A sum of squares for the XY model on an infinite chain with second-neighbour bonds

Each site has a spin ½ with Pauli matrices X, Y, Z, and a string is a product of these. H is the sum of h over all shifts of the site numbers. Enclose the ground-state energy per site, e₀, for
  (a) h = 2X₁X₂ − 2X₁X₃ + Y₁Y₂ + Y₁Y₃
  (b) h = X₁X₂ + 2X₁X₃ + 4Y₁Y₂ + Y₁Y₃
  (c) h = X₁X₂ − 2X₁X₃ + Y₁Y₂ + Y₁Y₃

Bounds are rounded outwards (lower ones down, upper ones up). Unless stated otherwise, percentages come from the rounded numbers as printed.

(a) Giving each term its own lowest eigenvalue, e₀ ≥ −6. The aim is to write the energy as a constant plus squares A†A, whose means cannot be negative. H is unchanged by shifts. Average the ground state over them, and write ≃ between operators that then have equal means. In A†A, two strings with real coefficients leave a cross term only if they commute, and a relative factor i reverses that. Take
  A₁ = 8 + 4Y₁Y₃ + 6X₂X₃ + 6Y₂Y₃ − iY₁Z₂X₃ + 10iX₁Y₂Z₃ + 5Z₂Z₃
    A₁†A₁ = 278 + 74Y₁Y₃ + 36X₂X₃ + 36Y₂Y₃ + 36Y₁Y₂ − 120X₁X₃ + 100X₁X₂ ≃ 278 + 74Y₁Y₃ + 136X₁X₂ + 72Y₁Y₂ − 120X₁X₃
Let W = A₁†A₁, and compare it with the energy term by term:
operator | coefficient in W | in 72h
X₁X₂ | 136 | 144
X₁X₃ | −120 | −144
Y₁Y₂ | 72 | 72
Y₁Y₃ | 74 | 72
1 | 278 | 0
So 72h ≃ W − 278 + 8X₁X₂ − 24X₁X₃ − 2Y₁Y₃. As ⟨W⟩ ≥ 0 and no string's mean exceeds 1 in size, e₀ ≥ (−278 − 8 − 24 − 2)/72 = −13/3 ≥ −4.3334.

For an upper bound, take the uniform mixture with X₁X₂ = −1, X₁X₃ = 1, repeated every two sites. Only products of the fixed strings have nonzero means, so ⟨Y₁Y₂⟩ = ⟨Y₁Y₃⟩ = ⟨Y₂Y₃⟩ = ⟨Y₂Y₄⟩ = 0, ⟨X₂X₃⟩ = −1, ⟨X₂X₄⟩ = 1. The terms of h and of its shift by 1 give e₀ ≤ [2·(−1) − 2 + 2·(−1) − 2]/2 = −4.

Hence −4.3334 ≤ e₀ ≤ −4, a gap of 8.3% of the trial energy's depth below the spectrum's mean (at 0). A ring of 12 sites gives −4.075 (uncertified).

(b) Term by term, e₀ ≥ −8. Average as before. Take
  A₁ = Y₁Y₂ − 2X₂X₃ − 4iY₁Z₂X₃ + 4iZ₁X₂Y₃ + 2iX₁Z₂Y₃ − 4Z₁Z₂
    A₁†A₁ = 57 + 8X₂X₃ + 8X₁X₂ + 32Y₁Y₂ + 32X₁X₃ + 32Y₂Y₃ + 16Y₁Y₃ ≃ 57 + 16X₁X₂ + 64Y₁Y₂ + 32X₁X₃ + 16Y₁Y₃
Let W = A₁†A₁:
operator | in W | in 16h
X₁X₂ | 16 | 16
X₁X₃ | 32 | 32
Y₁Y₂ | 64 | 64
Y₁Y₃ | 16 | 16
1 | 57 | 0
So 16h ≃ W − 57. As ⟨W⟩ ≥ 0, e₀ ≥ −57/16 = −3.5625.

For an upper bound, take the state (unnormalized, with Z = 1 on ↑), repeated every two sites:
  −3i|↑↑⟩ − 4|↑↓⟩ + 4|↓↑⟩ − 3i|↓↓⟩ on sites 2 and 3, with ⟨X₂⟩ = ⟨X₃⟩ = 0, ⟨Y₂⟩ = 24/25, ⟨Y₃⟩ = −24/25, ⟨X₂X₃⟩ = −7/25, ⟨Y₂Y₃⟩ = −1
A term's mean is the product of its parts' means in the blocks. The terms of h and of its shift by 1 give e₀ ≤ [4·(−24/25)·(24/25) + (−24/25)·(−24/25) − 7/25 + 4·(−1) + (24/25)·(24/25)]/2 = −3.0616.

Hence −3.5625 ≤ e₀ ≤ −3.0616, a gap of 16% of the trial energy's depth below the spectrum's mean (at 0). A ring of 12 sites gives −3.233.

(c) Term by term, e₀ ≥ −5. Average as before. Take
  A₁ = 2 − 3X₁X₃ − 5iZ₁Y₂X₃ − 7iX₁Y₂Z₃ − 5Z₂Z₃
    A₁†A₁ = 112 − 12X₁X₃ − 20Z₂Z₃ + 30Y₁Y₂ + 42Y₂Y₃ + 70Y₁Y₃ + 70X₁X₂ ≃ 112 − 12X₁X₃ − 20Z₁Z₂ + 72Y₁Y₂ + 70Y₁Y₃ + 70X₁X₂
  A₂ = 5X₁X₂ + iX₁Z₃Y₄ − 5X₁X₄
    A₂†A₂ = 51 − 50X₂X₄ + 10Z₃Z₄ ≃ 51 − 50X₁X₃ + 10Z₁Z₂
Let W = A₁†A₁ + 2A₂†A₂:
operator | in W | in 72h
X₁X₂ | 70 | 72
X₁X₃ | −12 + 2·(−50) = −112 | −144
Y₁Y₂ | 72 | 72
Y₁Y₃ | 70 | 72
Z₁Z₂ | −20 + 2·10 = 0 | 0
1 | 112 + 2·51 = 214 | 0
So 72h ≃ W − 214 + 2X₁X₂ − 32X₁X₃ + 2Y₁Y₃. Thus e₀ ≥ (−214 − 2 − 32 − 2)/72 = −125/36 ≥ −3.4723.

For an upper bound, take the state, repeated every two sites:
  6|↑↑⟩ − 7|↑↓⟩ + 7|↓↑⟩ − 6|↓↓⟩ on sites 2 and 3, with ⟨X₂⟩ = 84/85, ⟨Y₂⟩ = ⟨Y₃⟩ = 0, ⟨X₃⟩ = −84/85, ⟨X₂X₃⟩ = −1, ⟨Y₂Y₃⟩ = −13/85
The terms of h and of its shift by 1 give e₀ ≤ [(−84/85)·(84/85) − 2·(−84/85)·(−84/85) − 1 − 2·(84/85)·(84/85) − 13/85]/2 = −4361/1445 ≤ −3.0179.

Hence −3.4723 ≤ e₀ ≤ −3.0179, a gap of 15% of the trial energy's depth below the spectrum's mean (at 0). A ring of 12 sites gives −3.100. Of the unrounded lower bound's slack in that ring, in shares rounded to add up, the squares in turn hold 79%, 11%, and the leftover terms 10%.